Ground state of 9 particles with the inverse-cube repulsion 1/r³ in a hard-walled disc

9 identical classical particles are confined to the disc ρ ≤ 1 in 2 dimensions. Each of the 36 pairs adds v = 1/r³, with r the straight-line distance. Enclose the lowest energy E₀ over all configurations.

Bounds, including the cost of any other n, are rounded outwards (lower ones down, upper ones up). Gaps come from the printed bounds.

The tangent in r² at r = 1.5 gives v ≥ 0.74074 − 0.19754r² (rounded outwards). All points lie in a ball of squared radius 1, so Σ_pairs r² ≤ 81, and E₀ ≥ 10.6. A regular 9-gon at ρ = 1 has the distances 0.684, 1.286, 1.732, 1.97. Unrounded, they give v = 3.124, 0.4707, 0.1925, 0.1309, so E₀ ≤ 35.27.

The best of 600 numerical descents (8 mirror lines), with its particles grouped by ρ, and with distances and energies from the unrounded positions:
particles | ρ | azimuths φ (°) | nearest r | Σv within
1 | 0 | – | 1 | 0
8 | 1 | 0 45 90 135 180 225 270 315 | 0.765 | 22.4401
Pairs between rows add 8.0000. The total, verified and rounded up, gives E₀ ≤ 30.4401.

Let K(x, x′) = Σ_m K_m(ρ, ρ′) cos m(φ − φ′). If each K_m is a positive semidefinite form in a few functions of ρ, then Σ_ij K, with i = j included, is a sum of squares. Subtracting it and sharing the one-body terms among the pairs gives E₀ ≥ 36 min [v − 2K(x, x′) + W(x) + W(x′)] with W = −K(x, x)/8. With functions adapted to the trial configuration above, a semidefinite program picks K at sampled positions, and the minimum is then bounded rigorously on small cells that cover all positions. Its dual, the relaxed optimum, is a pair distribution that no configuration need have. The table gives its (uncertified) particle count and mean ρ in zones cut midway between the rows above, omitting zones with under 0.01 and merging neighbours whose means nearly coincide. Gaps are relative to 9a|v′(a)| = 60.3, with a = 0.765 the median nearest distance.
functions for m = 0, 1, … | relaxed optimum | lower bound | gap | seconds
2 1 1 | 9 at 1 | 17.4 | 22% | 5.8
3 2 1 1 1 | 1 at ≈0, 8 at 1 | 28.10 | 3.9% | 6.2
4 3 2 2 1 1 1 1 | 1 at ≈0, 8 at 1 | 30.4353 | 0.0080% | 6.6

A harmonic costs nothing on a thin ring where its own sum vanishes. On the trial's largest row, the unrounded angles give Σ_ij cos m(φ − φ′) = 0 for m = 1 to 7. Most of the best kernel's gap of 0.0048 is lost in passing from sampled positions to whole cells.

The number n of particles with ρ < 0.5 is 1 in the trial and 1 in the best kernel's relaxed optimum. Once n is fixed, pairs with two, one or no particles there can have separate minima. For n = 1 a new kernel gives 8 × 0.8248362 + 28 × 0.8513378 ≥ 30.4361. One more kernel is made for n = 0 and one for n = 2 to 9 together (21 s in all), and each n takes the best bound from any kernel, the earlier ones included:
n | E, at least
0 | 34.2391
1 | 30.4361
2 | 33.4965
3 | 37.0262
4 to 9 | 40.2343
Every ground state thus has n = 1, and any other n costs at least 3 more. In all, 30.4361 ≤ E₀ ≤ 30.4401, a gap of 0.0066% against the tangent's 33%.